4 bosons with Coulomb and linear forces in 3D

In the 3D continuum (ħ = 1), 4 bosons have H = Σ pᵢ²/2 + Σ (−1/rᵢⱼ + 2rᵢⱼ), with 6 pairs. Bound the lowest energy E at zero total momentum.

Final and intermediate bounds are rounded outwards (lower ones down, upper ones up), with their coefficients rounded in the safe direction. Gaps come from the printed numbers.

1. Hall and Post's identity. At zero total momentum Σ pᵢ² = Σ (pᵢ − pⱼ)²/4, so H is 1/2 of a sum over pairs of h = −∇² − 2/r + 4r.

2. A Coulomb envelope. Positive powers of r are convex in 1/r, so they lie above their tangents, and −∇² − g/r ≥ −g²/(2ℓ + 2)² at angular momentum ℓ.
Touching at r = 0.6, h ≥ −∇² + 4.8 − 3.44/r ≥ 4.8 − 3.44²/4 = 1.8416.
So E ≥ 3·1.8416 ≥ 5.524.

3. Local energies. If φu > 0 and Q = r(h − ε)(φu)/φ ≥ 0, then h ≥ ε at that angular momentum, by Barta's inequality. The polynomial u is the series solution of Q = 0, cut off and rounded down.
ε = 2.4, φ = exp(−2.4r): Q = −ru″ − (2 − 4.8r)u′ + (2.8 − 8.16r + 4r²)u.
Then u = 1 + 1.4r gives Q ≥ 2.48r − 7.43r² + 5.6r³ ≥ 0, as 7.43² ≤ 4·2.48·5.6.
ε = 2.61, φ = exp(−3r): Q = −ru″ − (2 − 6r)u′ + (4 − 11.61r + 4r²)u.
Then u = 1 + 2r + 1.39r² gives Q ≥ 0.05r + 3.02r² − 8.138r³ + 5.56r⁴ ≥ 0, as 8.138² ≤ 4·3.02·5.56.
ε = 2.72, φ = exp(−3.5r): Q = −ru″ − (2 − 7r)u′ + (5 − 14.97r + 4r²)u.
Then u = 1 + 2.5r + 2.505r² + 1.180r³ gives Q ≥ 0.01r² + 3.1801r³ − 7.6446r⁴ + 4.72r⁵ ≥ 0, as 7.6446² ≤ 4·3.1801·4.72.
ε = 2.76, φ = exp(−4r): Q = −ru″ − (2 − 8r)u′ + (6 − 18.76r + 4r²)u.
Then u = 1 + 3r + 3.873r² + 2.743r³ + 1.081r⁴ gives Q ≥ 0.002r + 0.01r² + 0.01252r³ + 5.1113r⁴ − 9.3076r⁵ + 4.324r⁶ ≥ 0, as 9.3076² ≤ 4·5.1113·4.324.
The first polynomial gives E ≥ 3·2.4 = 7.2, and the last E ≥ 3·2.76 = 8.28.

4. A trial state. With all 4 in exp(−r²/2), the relative motion has the oscillator energy 9/2, half of it kinetic, and Σ⟨1/rᵢⱼ⟩ = 6·√(2/π) ≥ 4.7873 and Σ⟨rᵢⱼ⟩ = 6·2√(2/π) ≤ 9.5747.

5. The upper bound. Stretching that state by t gives ⟨H⟩ ≤ 9/(4t²) − 4.7873/t + 19.150t. At t = 0.485, E ≤ 8.983.

Result: 8.28 ≤ E ≤ 8.983. Relative to the trial state's kinetic energy, (9/4)/0.485² ≈ 9.57, the gaps are 36.1% (Coulomb envelope), 18.6% (first polynomial) and 7.3% (last polynomial). The pair's numerical solution, which guided each ε, would give 8.419 (uncertified).

Second case. 4 bosons have H = Σ pᵢ²/2 + Σ (−1/rᵢⱼ + 5rᵢⱼ), with 6 pairs.

1. Hall and Post's identity. At zero total momentum Σ pᵢ² = Σ (pᵢ − pⱼ)²/4, so H is 1/2 of a sum over pairs of h = −∇² − 2/r + 10r.

2. A Coulomb envelope.
Touching at r = 0.47, h ≥ −∇² + 9.4 − 4.209/r ≥ 9.4 − 4.209²/4 ≥ 4.971.
So E ≥ 3·4.971 ≥ 14.91.

3. Local energies.
ε = 5.8, φ = exp(−3r): Q = −ru″ − (2 − 6r)u′ + (4 − 14.8r + 10r²)u.
Then u = 1 + 2r gives Q ≥ 5.2r − 19.6r² + 20r³ ≥ 0, as 19.6² ≤ 4·5.2·20.
ε = 6.4, φ = exp(−4r): Q = −ru″ − (2 − 8r)u′ + (6 − 22.4r + 10r²)u.
Then u = 1 + 3r + 3.26r² gives Q ≥ 0.04r + 14.52r² − 43.03r³ + 32.6r⁴ ≥ 0, as 43.03² ≤ 4·14.52·32.6.
ε = 6.66, φ = exp(−4.6r): Q = −ru″ − (2 − 9.2r)u′ + (7.2 − 27.82r + 10r²)u.
Then u = 1 + 3.6r + 5.20r² + 3.58r³ gives Q ≥ 0.02r + 0.008r² + 15.92r³ − 47.60r⁴ + 35.8r⁵ ≥ 0, as 47.60² ≤ 4·15.92·35.8.
ε = 6.74, φ = exp(−5.2r): Q = −ru″ − (2 − 10.4r)u′ + (8.4 − 33.78r + 10r²)u.
Then u = 1 + 4.2r + 7.53r² + 7.33r³ + 3.89r⁴ gives Q ≥ 0.04r² + 0.1046r³ + 22.19r⁴ − 58.11r⁵ + 38.9r⁶ ≥ 0, as 58.11² ≤ 4·22.19·38.9.
The first polynomial gives E ≥ 3·5.8 = 17.4, and the last E ≥ 3·6.74 = 20.22.

4. A trial state. As in the last case.

5. The upper bound. Stretching that state by t gives ⟨H⟩ ≤ 9/(4t²) − 4.7873/t + 47.874t. At t = 0.38, E ≤ 21.18.

Result: 20.22 ≤ E ≤ 21.18. Relative to the trial state's kinetic energy, (9/4)/0.38² ≈ 15.6, the gaps are 40.2% (Coulomb envelope), 24.2% (first polynomial) and 6.2% (last polynomial). The pair's numerical solution would give 20.51 (uncertified).

Third case. 4 bosons have H = Σ pᵢ²/2 + Σ (−1/rᵢⱼ + 12rᵢⱼ), with 6 pairs.

1. Hall and Post's identity. At zero total momentum Σ pᵢ² = Σ (pᵢ − pⱼ)²/4, so H is 1/2 of a sum over pairs of h = −∇² − 2/r + 24r.

2. A Coulomb envelope.
Touching at r = 0.37, h ≥ −∇² + 17.76 − 5.2856/r ≥ 17.76 − 5.2856²/4 ≥ 10.775.
So E ≥ 3·10.775 ≥ 32.32.

3. Local energies.
ε = 12.6, φ = exp(−4r): Q = −ru″ − (2 − 8r)u′ + (6 − 28.6r + 24r²)u.
Then u = 1 + 3r gives Q ≥ 13.4r − 61.8r² + 72r³ ≥ 0, as 61.8² ≤ 4·13.4·72.
ε = 13.5, φ = exp(−5.1r): Q = −ru″ − (2 − 10.2r)u′ + (8.2 − 39.51r + 24r²)u.
Then u = 1 + 4.1r + 5.988r² gives Q ≥ 0.002r + 33.265r² − 138.19r³ + 143.71r⁴ ≥ 0, as 138.19² ≤ 4·33.265·143.71.
ε = 13.8, φ = exp(−5.9r): Q = −ru″ − (2 − 11.8r)u′ + (9.8 − 48.61r + 24r²)u.
Then u = 1 + 4.9r + 9.53r² + 8.67r³ gives Q ≥ 0.05r + 0.073r² + 46.23r³ − 192.8r⁴ + 208.0r⁵ ≥ 0, as 192.8² ≤ 4·46.23·208.0.
ε = 14.01, φ = exp(−6.7r): Q = −ru″ − (2 − 13.4r)u′ + (11.4 − 58.9r + 24r²)u.
Then u = 1 + 5.7r + 13.74r² + 17.76r³ + 12.19r⁴ gives Q ≥ 0.02r + 0.018r² + 0.13r³ + 76.046r⁴ − 291.76r⁵ + 292.56r⁶ ≥ 0, as 291.76² ≤ 4·76.046·292.56.
The first polynomial gives E ≥ 3·12.6 = 37.8, and the last E ≥ 3·14.01 = 42.03.

4. A trial state. As in the last case.

5. The upper bound. Stretching that state by t gives ⟨H⟩ ≤ 9/(4t²) − 4.7873/t + 114.90t. At t = 0.3, E ≤ 43.52.

Result: 42.03 ≤ E ≤ 43.52. Relative to the trial state's kinetic energy, (9/4)/0.3² = 25.0, the gaps are 44.8% (Coulomb envelope), 22.9% (first polynomial) and 6.0% (last polynomial). The pair's numerical solution would give 42.69 (uncertified).